A particle in a polyomino of 15 squares

· A B C D ·
· E F G H I
J K L M · ·
· N · O · ·

A to O are unit squares. Bound the lowest eigenvalue λ of the continuum −∇² in the lettered region, with ψ = 0 on its walls. How is the kinetic energy shared between the directions?

Bounds, including the ranges in percent, are rounded outwards (lower ones down, upper ones up). Gaps and those ranges come from the printed bounds.

Enlarging the region lowers λ, so the enclosing 6×4 box gives λ ≥ π²(1/36 + 1/16) ≥ 0.8910. Rounding it into a disc of the same area 15 also lowers it (Faber–Krahn), so λ ≥ 2.4048²π/15 ≥ 1.211. Along a wall-to-wall chord of length ℓ, the kinetic energy is at least π²/ℓ² per unit probability. Summed over the axis-parallel chords through a point, 1/ℓ² is 1/25 + 1/16 = 41/400 in E and G; 1/16 + 1/16 = 1/8 in A, C, K and M; 1/25 + 1/9 = 34/225 in F; 1/16 + 1/9 = 25/144 in B and L; 1/25 + 1/4 = 29/100 in H; 1/16 + 1/4 = 5/16 in D; and no less in I, J, N and O. So λ ≥ 41π²/400 ≥ 1.011.

The inscribed 3×3 rectangle ABCEFGKLM gives λ ≤ 2π²/9 ≤ 2.194. A better trial state mixes the normalized ground states of two rectangles, each extended by zero: u₁ on ABCEFGKLM (3×3, level 2.194) and u₂ on ABCDEFGH (4×2, level 3.085). Where they overlap, (∫uᵢuⱼ, ∫∇uᵢ·∇uⱼ) is (0.722, 1.24) for u₁u₂. These are rounded to the safe side, and ψ = 10u₁ + 3u₂ has ∫ψ² ≥ 152.32 and ∫|∇ψ|² ≤ 321.565, so λ ≤ 2.112.

Hersch's method gives each shared edge its own number p, and adds p∫ψ² over that edge to the energy on one side and −p∫ψ² on the other, which changes nothing in total. Each square then separates into intervals with these Robin coefficients at their ends (∞ at walls), and λ is at least the lowest square's level. The table gives each interval's two coefficients and its ground state, with rounded constants and coordinates measured within the square, and adds up the exact levels, each rounded down.

square | x ends: ground state | y ends: ground state | level ≥
A | (∞, −0.71): sin(0.906x) | (−0.65, ∞): sin(0.990(1−y)) | 0.821 + 0.979 = 1.800
B | (0.71, 0.15): cos(0.862x − 0.69) | (−0.62, ∞): sin(1.03(1−y)) | 0.742 + 1.057 = 1.799
C | (−0.15, 0.78): cos(0.649x + 0.23) | (−0.49, ∞): sin(1.18(1−y)) | 0.421 + 1.382 = 1.803
D | (−0.78, ∞): sin(0.795(1−x)) | (−0.57, ∞): sin(1.09(1−y)) | 0.631 + 1.184 = 1.815
E | (∞, −0.64): sin(1.00x) | (0.24, 0.65): cos(0.892y − 0.26) | 1.005 + 0.796 = 1.801
F | (0.64, 0.24): cos(0.888x − 0.62) | (0.49, 0.62): cos(1.01y − 0.45) | 0.788 + 1.011 = 1.799
G | (−0.24, 1.37): sin(0.759(1−x) + 0.51) | (0.92, 0.49): cos(1.11y − 0.69) | 0.575 + 1.229 = 1.804
H | (−1.37, 2.86): sinh(1.29(1−x) + 0.49) | (∞, 0.57): sin(1.87y) | −1.677 + 3.486 = 1.809
I | (−2.86, ∞): sinh(2.84(1−x)) | (∞, ∞): sin(πy) | −8.069 + 9.869 = 1.800
J | (∞, −2.86): sinh(2.84x) | (∞, ∞): sin(πy) | −8.069 + 9.869 = 1.800
K | (2.86, −0.34): sin(0.905x + 0.31) | (2.86, −0.24): sin(0.999y + 0.34) | 0.818 + 0.997 = 1.815
L | (0.34, 0.11): cos(0.650x − 0.48) | (∞, −0.49): sin(1.18y) | 0.422 + 1.382 = 1.804
M | (−0.11, ∞): sin(1.50(1−x)) | (2.86, −0.92): sinh(0.651y + 0.23) | 2.242 − 0.425 = 1.817
N | (∞, ∞): sin(πx) | (∞, −2.86): sinh(2.84y) | 9.869 − 8.069 = 1.800
O | (∞, ∞): sin(πx) | (∞, −2.86): sinh(2.84y) | 9.869 − 8.069 = 1.800

Hence λ ≥ 1.799, set by B and F. Subdividing tightens this. Each row below uses the optimal p on its grid for the lower bound, and Rayleigh–Ritz with piecewise biquadratic functions for the upper one. Graded parts grow as 1:3:5:… from both ends.

parts per side | numbers p | functions | lower | upper | gap/upper | time
1 | 19 | 39 | 1.804 | 1.906 | 5.4% | 9 ms
2 equal | 98 | 197 | 1.836 | 1.893 | 3.0% | 20 ms
4 equal | 436 | 873 | 1.861 | 1.889 | 1.5% | 50 ms
8 equal | 1832 | 3665 | 1.874 | 1.887 | 0.69% | 0.2 s
8 graded | 1832 | 3665 | 1.8795 | 1.8854 | 0.31% | 0.2 s
16 graded | 7504 | 15009 | 1.8834 | 1.8852 | 0.095% | 0.8 s

The certificate's 1.799 closes 87% of the gap between Faber–Krahn's 1.211 and the upper bound 1.8852.

Let T be the ground state's kinetic energy along the x axis. Multiplying that term by t is the same as dividing lengths along the axis by √t, and the new level is at most 1.8852 + (t − 1)T.

t | lower | upper | hence
0.25 | 1.2338 | 1.2359 | T ≤ 0.869
0.64 | 1.5967 | 1.5991 | T ≤ 0.802
0.81 | 1.7349 | 1.7376 | T ≤ 0.792
1.21 | 2.0388 | 2.0421 | T ≥ 0.731
1.44 | 2.2043 | 2.2079 | T ≥ 0.725
4 | 3.8359 | 3.8432 | T ≥ 0.650

With 1.8834 ≤ λ ≤ 1.8852, T is 38% to 43% of λ along x (the best trial state has 40.4%).